Three charges in a plane, odd under reflection: a moment bootstrap for the energy, and which identities to add

Particles 1, 2 and 3 move in the xy plane with masses 1, 1 and 4 and charges −1, −1 and 4, and their centre of mass is at rest. The distances of 1 and 2 from 3 are a and b, and from each other u. Throughout, ∇² stands for Σ∇ᵢ²/mᵢ and ∇f·∇g for Σ∇ᵢf·∇ᵢg/mᵢ, summed over the moving particles. E is the lowest level with orbital angular momentum 0 whose spatial wave function is odd under y → −y. In units with ħ = 1, in which the Coulomb energy of unit charges at unit distance is 1,
  H = −∇²/2 + V, with V = −4/a − 4/b + 1/u.
A large variational calculation gives E ≈ −4.83296 (computed), and the continuum for this symmetry starts at −128/45 (the symmetry rules out s orbitals). The task is to prove a lower bound without a basis set.

The configurations are |a − b| ≤ u ≤ a + b. The cosines of the triangle's angles at 1, 2 and 3 are c₁ = (a² + u² − b²)/(2au), c₂ = (b² + u² − a²)/(2bu) and c = (a² + b² − u²)/(2ab). The Cartesian coordinates x₁, y₁, x₂, y₂ are measured from 3. The lowest state is unique and has no nodes beyond those that its symmetry forces, so it is χ times a function of a, b and u that is symmetric in a and b, where χ = x₁y₂ − y₁x₂. As ∇²χ = 0, ∇²(χf) = χΔf, where Δf = ∇²f + 2∇χ·∇f/χ. Then
  |∇a|² = 5/4, |∇b|² = 5/4, |∇u|² = 2, ∇a·∇b = c/4, ∇a·∇u = c₁, ∇b·∇u = c₂, Δa = 15/(4a), Δb = 15/(4b), Δu = 6/u.

Let ψ be the lowest state, ⟨X⟩ the mean of X with weight |ψ|², and g = ∇ ln(ψ/χ). For any function f, ⟨f(H − E)⟩ = 0, which after integrating by parts reads
  ⟨f|g|²/2 + f(V − E) − Δf/4⟩ = 0.
For any vector field Y, integrating by parts gives
  ⟨Y·g + div Y/2⟩ = 0,
where div includes the weight |χ|², so that div(h∇v) = ∇h·∇v + hΔv. Here Y and ∇f must stay bounded near the charges, have no jumps, and grow at most like a power, so that no boundary term is left. The bootstrap keeps a few of these identities, forgets that they come from a wave function, and allows any probability distribution of the configuration and of g that satisfies them. The bound is the lowest energy of any allowed distribution. An identity that this distribution already satisfies can't improve it alone. One that it violates may not either, if other distributions tie with it. To prove a bound, add the identities with multipliers, so that f and Y become sums, and κ multiplies the virial theorem, ⟨|g|²/2 − V′/2⟩ = 0, where V′ is the derivative of V with respect to a dilation, which multiplies each term by its degree in length. Completing the square in g gives
  ⟨f(V − E) − κV′/2 − Δf/4 + div Y/2 − |Y|²/(2(f + κ))⟩ ≤ 0, provided that f ≥ 0 and f + κ ≥ 0.
So if the function in these brackets is nowhere negative with E₀ in place of E, then (E − E₀)⟨f⟩ ≥ 0, and E ≥ E₀. “Proved” means that this was verified rigorously for all configurations by Bernstein subdivision. Proved bounds are rounded down, and the gaps and their percentages come from the bounds and E as printed. Limits are for ε → 0⁺, and a vanishing probability can still add to a mean that is large there. The distributions are rounded, so they meet even the kept identities only to within about 3% of their terms.

Each round scans a list of 25 simple identities for single additions, taking each f with its matching Y. It also looks for groups, by adding all the identities up to some degree and, if they gain, dropping the least useful in turn. It sets aside additions that gain too little, are numerically doubtful, or would bring more than 8 new identities or 20 in all. Of the rest it keeps the one with the largest estimate of ln(old gap/new gap)/(n + 1), even if another has a better bound. Here n is the number of identities added, and the gap is to the computed E. Any other additions shown are picked afterwards, and only if their bounds are worse and don't nearly tie. The tests on the distributions also come afterwards, and play no part in the choice.

Start with (1) and (2):
  (1) f = 1: ⟨|g|²⟩/2 − 4⟨1/a⟩ − 4⟨1/b⟩ + ⟨1/u⟩ − E = 0.
  (2) Y = ∇a + ∇b: ⟨∇a·g⟩ + ⟨∇b·g⟩ + 15⟨1/a⟩/8 + 15⟨1/b⟩/8 = 0.
With f = 1 and Y = 2.134∇a + 2.134∇b, E ≥ −6.84 is proved, which leaves a gap of 2.0 to the computed E.
The allowed distribution with the lowest energy is about this one (computed), which no wave function has:
  probability 1 at a = 1/ε + 1, b = 1, u = 1/ε (particle 1 far away, in line on the same side of 3), with g = −2.13∇a − 2.13∇b
  probability 2.4ε at a = 1 + ε, b = ε, u = 1 (particle 2 at 3, in line on the same side of 3), with g = −2.13∇a − 2.13∇b

Round 1. Some of the candidate identities, tested on this distribution with E = −6.84:
  (3) The virial theorem, from ⟨[H, G]⟩ = 0 for the generator G of dilations: ⟨|g|²⟩/2 − 2⟨1/a⟩ − 2⟨1/b⟩ + ⟨1/u⟩/2 = 0.
    Here the left side is 6.81 + 0 − 6.80 + 0 ≈ 0.01.
  (4) Y = u∇u: ⟨u∇u·g⟩ + 4 = 0.
    Here the left side is 0 + 4.00 ≈ 4.00.
  (5) f = a + b: ⟨(a + b)|g|²⟩/2 − 15⟨1/a⟩/16 − 15⟨1/b⟩/16 − 8 − 4⟨a/b⟩ + ⟨a/u⟩ − 4⟨b/a⟩ + ⟨b/u⟩ − E⟨a + b⟩ = 0.
    Here the left side tends to +∞.
  (6) Y = a∇b + b∇a: ⟨b∇a·g⟩ + ⟨a∇b·g⟩ + 15⟨a/b⟩/8 + 15⟨b/a⟩/8 + ⟨c⟩/4 = 0.
    Here the left side tends to −∞.
  (7) Y = ∇u: ⟨∇u·g⟩ + 3⟨1/u⟩ = 0.
    Here the left side is 0 + 0 ≈ 0.00.
Adding identities to those kept so far would give (computed):
  (3): no gain (meaning under about 1% of what is left to gain)
  (4), (5) and (6): E ≥ −5.10
  (7): no gain
Keep (4), (5) and (6). Leaving one of them out would give, for example (computed):
  (5) and (6) alone: E ≥ −5.37
With f = 1 + 0.267a + 0.267b and Y = (2.41 + 0.57b)∇a + (2.41 + 0.57a)∇b + 0.206u∇u, E ≥ −5.11 is proved, which leaves a gap of 0.28.
The allowed distribution with the lowest energy is about this one (computed), which no wave function has:
  probability 1 at a = 1.2, b = 0.49, u = 1.17 (75° apart as seen from 3), with g = −1.85∇a − 2.13∇b − 0.17∇u
  probability 0.35ε² at a = 1/ε² + 0.5/ε, b = 0.5/ε, u = 1/ε² + 1/ε (both far away, in line on opposite sides of 3), with g = −2.13∇b − 0.772∇u
  probability 0.21ε² at a = 1/ε + ε, b = ε, u = 1/ε (particle 2 at 3, particle 1 far away, in line on the same side of 3), with g = −2.13∇b − 0.772∇u

Round 2. Some of the candidate identities, tested on this distribution with E = −5.11:
  (8) Y = a∇a + b∇b: ⟨a∇a·g⟩ + ⟨b∇b·g⟩ + 5 = 0.
    Here the left side is −3.21 − 1.38 + 5.00 ≈ 0.41.
  (7) as above.
    Here the left side is −2.35 + 2.56 ≈ 0.21.
  (3) as above.
    Here the left side is 5.61 − 1.67 − 4.08 + 0.43 ≈ 0.29.
  (9) f = u: ⟨u|g|²⟩/2 − 3⟨1/u⟩/2 + 1 − 4⟨u/a⟩ − 4⟨u/b⟩ − E⟨u⟩ = 0.
    Here the left side is 8.3 − 1.3 + 1.0 − 3.9 − 10.4 + 7.8 ≈ 1.5.
  (10) Y = u∇a + u∇b: ⟨u∇a·g⟩ + ⟨u∇b·g⟩ + ⟨c₁ + c₂⟩/2 + 15⟨u/a⟩/8 + 15⟨u/b⟩/8 = 0.
    Here the left side is −3.14 − 4.49 + 0.53 + 1.83 + 4.87 ≈ −0.40.
Adding identities to those kept so far would give (computed):
  (8): E ≥ −5.018
  (7): no gain
  (3): E ≥ −5.089
  (9) and (10): E ≥ −4.965
Keep (9) and (10). Leaving one of them out would give, for example (computed):
  (10) alone: E ≥ −5.085
  (9) alone: E ≥ −5.000
With f = 1 + 0.212a + 0.212b + 0.43u and Y = (2.28 + 0.77b + 0.6u)∇a + (2.28 + 0.77a + 0.6u)∇b + 0.365u∇u, E ≥ −4.969 is proved, which leaves a gap of 0.14.
The allowed distribution with the lowest energy is about this one (computed), which no wave function has:
  probability 0.989 at a = 1, b = 0.54, u = 0.99 (73° apart as seen from 3), with g = −1.88∇a − 2.08∇b − 0.21∇u
  probability 0.011 at a = 1, b = 0.2, u = 0.8 (in line on the same side of 3), with g = −1.82∇a − 2.21∇b − 0.18∇u
  probability 0.52ε² at a = 1/ε + ε, b = ε, u = 1/ε (particle 2 at 3, particle 1 far away, in line on the same side of 3), with g = −0.935∇a − 2.13∇b − 0.57∇u
  probability 0.36ε² at a = 1/ε² + 0.5/ε, b = 0.5/ε, u = 1/ε² + 1/ε (both far away, in line on opposite sides of 3), with g = −0.935∇a − 2.13∇b − 0.57∇u
  probability 0.06ε² at a = 1/ε² + 1/ε, b = 1/ε², u = 1/ε (both far away, in line on the same side of 3), with g = −1.82∇a − 1.82∇b

Round 3. Some of the candidate identities, tested on this distribution with E = −4.969:
  (7) as above.
    Here the left side is −2.52 + 3.04 ≈ 0.52.
  (8) as above.
    Here the left side is −3.28 − 1.66 + 5.00 ≈ 0.06.
  (11) Y = a∇u + b∇u: ⟨(a + b)∇u·g⟩ + ⟨c₁ + c₂⟩/2 + 3⟨a/u⟩ + 3⟨b/u⟩ = 0.
    Here the left side is −5.40 + 0.55 + 3.04 + 1.63 ≈ −0.18.
  (3) as above.
    Here the left side is 5.69 − 2.00 − 3.77 + 0.51 ≈ 0.43.
Adding identities to those kept so far would give (computed):
  (3), (7), (8) and (11): E ≥ −4.888
  (11): E ≥ −4.963
  (7): E ≥ −4.955
  (3): E ≥ −4.943
Keep (3), (7), (8) and (11). Leaving one of them out would give, for example (computed):
  (7), (8) and (11) alone: E ≥ −4.932
  (3), (7) and (8) alone: E ≥ −4.920
With f = 1 + 1.513a + 1.513b + 1.86u, Y = (4.3 + 1.5a + 3.9b + 3.3u)∇a + (4.3 + 3.9a + 1.5b + 3.3u)∇b + (0.4 − 0.5a − 0.5b + 1.812u)∇u and κ = 1.2, E ≥ −4.891 is proved, which leaves a gap of 0.058.
The allowed distribution with the lowest energy is about this one (computed), which no wave function has:
  probability 0.83 at a = 1.19, b = 0.56, u = 1.36 (95° apart as seen from 3), with g = −1.73∇a − 1.93∇b − 0.27∇u
  probability 0.17 at a = 1.53, b = 0.46, u = 1.07 (in line on the same side of 3), with g = −1.66∇a − 2.01∇b − 0.19∇u
  probability 0.14ε² at a = 1/ε² + 0.5/ε, b = 0.5/ε, u = 1/ε² + 1/ε (both far away, in line on opposite sides of 3), with g = −1.42∇a − 2.13∇b − 0.39∇u
  probability 0.063ε² at a = 1/ε² + 1/ε, b = 1/ε², u = 1/ε (both far away, in line on the same side of 3), with g = −1.78∇a − 1.78∇b + 0.33∇u
  probability 0.053ε at a = 0.5 + ε, b = 0.5, u = ε (particles 1 and 2 together), with g = −1.89∇a − 1.89∇b + 0.027∇u
  probability 0.013ε² at a = ε + ε², b = ε, u = ε² (both at 3, in line on the same side of 3), with g = −1.95∇a − 1.95∇b − 0.18∇u

Round 4. Some of the candidate identities, tested on this distribution with E = −4.891:
  (12) f = a² + b²: ⟨(a² + b²)|g|²⟩/2 − 5 − 4⟨a²/b⟩ + ⟨a²/u⟩ − 4⟨a⟩ − 4⟨b²/a⟩ + ⟨b²/u⟩ − 4⟨b⟩ − E⟨a² + b²⟩ = 0.
    Here the left side tends to +∞.
  (13) Y = a²∇b + b²∇a: ⟨b²∇a·g⟩ + ⟨a²∇b·g⟩ + 15⟨a²/b⟩/8 + 15⟨b²/a⟩/8 + ⟨ac⟩/4 + ⟨bc⟩/4 = 0.
    Here the left side tends to −∞.
  (14) Y = a²∇a + b²∇b: ⟨a²∇a·g⟩ + ⟨b²∇b·g⟩ + 25⟨a⟩/8 + 25⟨b⟩/8 = 0.
    Here the left side tends to −∞.
  (15) f = ab: ⟨ab|g|²⟩/2 − 15⟨a/b⟩/16 − 15⟨b/a⟩/16 − 4⟨a⟩ + ⟨ab/u⟩ − 4⟨b⟩ − ⟨c⟩/8 − E⟨ab⟩ = 0.
    Here the left side tends to +∞.
  (16) Y = ab∇a + ab∇b: ⟨ab∇a·g⟩ + ⟨ab∇b·g⟩ + ⟨a(20 + c)⟩/8 + ⟨b(20 + c)⟩/8 = 0.
    Here the left side tends to −∞.
  (17) f = au + bu: ⟨(au + bu)|g|²⟩/2 − ⟨c₁ + c₂⟩/2 − 3⟨a/u⟩/2 − 15⟨u/a⟩/16 − 3⟨b/u⟩/2 − 15⟨u/b⟩/16 + ⟨a⟩ − 4⟨au/b⟩ − 4⟨bu/a⟩ + ⟨b⟩ − 8⟨u⟩ − E⟨au + bu⟩ = 0.
    Here the left side tends to +∞.
  (18) Y = au∇b + bu∇a: ⟨bu∇a·g⟩ + ⟨au∇b·g⟩ + 15⟨au/b⟩/8 + 15⟨bu/a⟩/8 + ⟨ac₂⟩/2 + ⟨bc₁⟩/2 + ⟨uc⟩/4 = 0.
    Here the left side tends to −∞.
  (19) Y = au∇a + bu∇b: ⟨au∇a·g⟩ + ⟨bu∇b·g⟩ + 5⟨u⟩ + ⟨ac₁⟩/2 + ⟨bc₂⟩/2 = 0.
    Here the left side tends to −∞.
Adding identities to those kept so far would give (computed):
  (12), (13) and (14): E ≥ −4.870
  (15) and (16): E ≥ −4.881
  (17), (18) and (19): E ≥ −4.879
Keep (12), (13) and (14). With f = 1 + 1.057a + 1.057b + 0.79u + 0.014a² + 0.014b², Y = (3.547 + 1.3a + 2.8b + 1.15u − 0.01a² + 0.03b²)∇a + (3.547 + 2.8a + 1.3b + 1.15u + 0.03a² − 0.01b²)∇b + (−0.07 − 0.2a − 0.2b + 1.081u)∇u and κ = 0.8, E ≥ −4.871 is proved, which leaves a gap of 0.038.
The allowed distribution with the lowest energy is about this one (computed), which no wave function has:
  probability 0.759 at a = 1.26, b = 0.74, u = 1.57 (100° apart as seen from 3), with g = −1.75∇a − 1.91∇b − 0.24∇u
  probability 0.17 at a = 0.95, b = 0.23, u = 0.72 (in line on the same side of 3), with g = −1.72∇a − 2.03∇b − 0.13∇u
  probability 0.062 at a = 3, b = 1.7, u = 1.3 (in line on the same side of 3), with g = −1.72∇a − 2∇b − 0.05∇u
  probability 0.009 at a = 2.905, b = 0.385, u = 3.29 (in line on opposite sides of 3), with g = −1.51∇a − 2.03∇b − 0.35∇u
  probability 0.31ε³ at a = 1/ε + ε, b = ε, u = 1/ε (particle 2 at 3, particle 1 far away, in line on the same side of 3), with g = 0.714∇a − 2.14∇b
  probability 0.064ε² at a = ε + ε², b = ε, u = ε² (both at 3, in line on the same side of 3), with g = −1.97∇a − 1.97∇b + 0.039∇u
  probability 0.014ε⁴ at a = 1/ε² + 0.5/ε, b = 0.5/ε, u = 1/ε² + 1/ε (both far away, in line on opposite sides of 3), with g = 0.714∇a − 2.14∇b

Round 5. Some of the candidate identities, tested on this distribution with E = −4.871:
  (19) as above.
    Here the left side is −4.58 − 2.67 + 7.12 + 0.61 + 0.10 ≈ 0.58.
  (20) Y = a²∇u + b²∇u: ⟨(a² + b²)∇u·g⟩ + 3⟨a²/u⟩ + 3⟨b²/u⟩ + ⟨ac₁⟩ + ⟨bc₂⟩ = 0.
    Here the left side is −5.40 + 4.30 + 1.25 + 1.22 + 0.20 ≈ 1.57.
  (21) Y = ab∇u: ⟨ab∇u·g⟩ + 3⟨ab/u⟩ + ⟨ac₂⟩/2 + ⟨bc₁⟩/2 = 0.
    Here the left side is −2.25 + 2.25 + 0.13 + 0.32 ≈ 0.45.
Adding identities to those kept so far would give (computed):
  (19): E ≥ −4.865
  (20): E ≥ −4.859
  (21): E ≥ −4.866
Keep (20). With f = 1 + 1.423a + 1.423b + 1.22u + 0.181a² + 0.181b², Y = (4.135 + 2a + 3.73b + 1.9u + 0.22a² + 0.39b²)∇a + (4.135 + 3.73a + 2b + 1.9u + 0.39a² + 0.22b²)∇b + (0.08 − 0.5a − 0.5b + 1.59u + 0.08a² + 0.08b²)∇u and κ = 1.2, E ≥ −4.86 is proved, which leaves a gap of 0.027.
One more round was tried, but did not end in a better proved bound.

With 15 identities, the gap is 1.3% of the first one, and 1.4% of the binding energy.